Thermal magnetization of the spin-½ XY antiferromagnet in a field on the comb at T = 6

The infinite comb has sites A and B in each cell (x). With a bare letter meaning cell 0, the bonds of type 1 are the translates of A–A(1); those of type 2 are the translates of A–B. Each site has Pauli matrices X, Y, Z, and H is the sum of XᵢXⱼ + YᵢYⱼ over bonds of type 1, (1/2) XᵢXⱼ + (1/2) YᵢYⱼ over bonds of type 2 and −3 Zᵢ over sites. Bound ⟨Z₁⟩, where spin 1 is on A, in any equilibrium state at temperature T = 6 that has all of H's symmetries.

Bounds are rounded outwards (lower ones down, upper ones up), unless marked "about". Gaps come from the printed numbers.

In equilibrium no local operator a can lower the free energy, which gives the energy–entropy balance ⟨a†[H,a]⟩/T ≥ ⟨a†a⟩ ln(⟨a†a⟩/⟨aa†⟩). The right side is convex, and so at least its tangent (1 + t)⟨a†a⟩ − c⟨aa†⟩ whenever c ≥ eᵗ.

Number the nearby sites 2 = A(1), 3 = A(−1), 4 = B, 5 = A(2), 6 = B(1). Then [H, X₁] = −2iZ₁Y₂ − 2iZ₁Y₃ − iZ₁Y₄ − 6iY₁ and [H, Z₁] = −2iY₁X₂ − 2iY₁X₃ + 2iX₁Y₂ + 2iX₁Y₃ − iY₁X₄ + iX₁Y₄, and so on. Symmetry, with complex conjugation, reduces the averages needed below to m₁ = ⟨Z₁⟩, m₂ = ⟨Z₁Z₂⟩, m₃ = ⟨X₁X₂⟩, m₄ = ⟨X₁X₄⟩, m₅ = ⟨Z₁X₂X₃⟩, m₆ = ⟨Z₁X₂X₄⟩, m₇ = ⟨X₂X₃⟩ and m₈ = ⟨X₂X₄⟩. Each inequality is scaled to whole numbers.

For a lower bound:
a = X₂ − X₁Z₂ − iY₁ + iZ₁Y₂ has ⟨a†a⟩ = 4 − 4m₂, ⟨aa†⟩ = 4 + 4m₂ and ⟨a†[H,a]⟩ = 16m₃ − 8m₄, and with t = 1/8, c = 17/15 gives 1 + 271m₂ + 80m₃ − 40m₄ ≥ 0.
a = X₂ + iY₂ − X₁ − iY₁ has ⟨a†a⟩ = 4 − 4m₁ − 4m₃, ⟨aa†⟩ = 4 + 4m₁ − 4m₃ and ⟨a†[H,a]⟩ = −24 + 32m₁ − 8m₂ + 8m₃ − 4m₄ + 8m₅ + 4m₆, and with t = −1/4, c = 11/14 gives −81 + 241m₁ − 28m₂ + 25m₃ − 14m₄ + 28m₅ + 14m₆ ≥ 0.
a = X₂ + iY₂ + X₁ + iY₁ has ⟨a†a⟩ = 4 − 4m₁ + 4m₃, ⟨aa†⟩ = 4 + 4m₁ + 4m₃ and ⟨a†[H,a]⟩ = −24 + 16m₁ + 8m₂ − 40m₃ − 4m₄ − 8m₅ − 4m₆, and with t = −1, c = 3/8 gives −15 + 25m₁ + 8m₂ − 31m₃ − 4m₄ − 8m₅ − 4m₆ ≥ 0.
a = Z₂ − iX₁Y₂ + iY₁X₂ − Z₁ has ⟨a†a⟩ = 4 − 4m₂ − 8m₃, ⟨aa†⟩ = 4 − 4m₂ + 8m₃ and ⟨a†[H,a]⟩ = 16 − 16m₂ − 48m₃ − 8m₄ + 16m₇ + 8m₈, and with t = 3/2, c = 9/2 gives 8 − 8m₂ + 36m₃ − m₄ + 2m₇ + m₈ ≥ 0.
Added with weights 1, 14, 49, 30, these make −1628 + 4599m₁ + 31m₂ − 9m₃ − 462m₄ + 60m₇ + 30m₈ ≥ 0. As no m exceeds 1 in size, m₁ ≥ 148/657, about 0.225.

For an upper bound:
a = X₂ − iY₂ − X₁ + iY₁ has ⟨a†a⟩ = 4 + 4m₁ − 4m₃, ⟨aa†⟩ = 4 − 4m₁ − 4m₃ and ⟨a†[H,a]⟩ = 24 + 16m₁ − 8m₂ − 40m₃ − 4m₄ − 8m₅ − 4m₆, and with t = 1, c = 11/4 gives 21 − 49m₁ − 4m₂ − 29m₃ − 2m₄ − 4m₅ − 2m₆ ≥ 0.
a = X₂ − iY₂ + X₁ − iY₁ has ⟨a†a⟩ = 4 + 4m₁ + 4m₃, ⟨aa†⟩ = 4 − 4m₁ + 4m₃ and ⟨a†[H,a]⟩ = 24 + 32m₁ + 8m₂ + 8m₃ − 4m₄ + 8m₅ + 4m₆, and with t = 3/2, c = 9/2 gives 18 − 34m₁ + 2m₂ + 14m₃ − m₄ + 2m₅ + m₆ ≥ 0.
Added with weights 1, 2, these make 57 − 117m₁ − m₃ − 4m₄ ≥ 0. As no m exceeds 1 in size, m₁ ≤ 62/117, about 0.530.

Imposing this for every a on k connected sites, at 12 equally spaced t up to ±1.375, with stationarity and positive density matrices on k + 1 sites, is a semidefinite program. Gaps are relative to a 14-site cluster's uncertified 0.44.
k | shapes of k sites | unknown averages | m₁ ≥ | m₁ ≤ | gap | time
1 | 2 | 6 | 0.096 | 0.556 | 105% | 0.3 s
2 | 2 | 17 | 0.389 | 0.483 | 21% | 0.2 s
3 | 2 | 79 | 0.410 | 0.469 | 13% | 2 s

At k = 3, the range is [−1.000, 1.000] without the balance inequalities, [0.410, 0.764] with only the negative t, [0.309, 0.469] with only the positive t, and [0.405, 0.478] with four t up to ±1.125. Leaving out stationarity gives [0.408, 0.473]. At other temperatures, with the t spaced to suit, it is [0.121, 0.127] at T = 24, [0.231, 0.251] at T = 12, [0.620, 0.738] at T = 3 and [0.799, 0.922] at T = 3/2.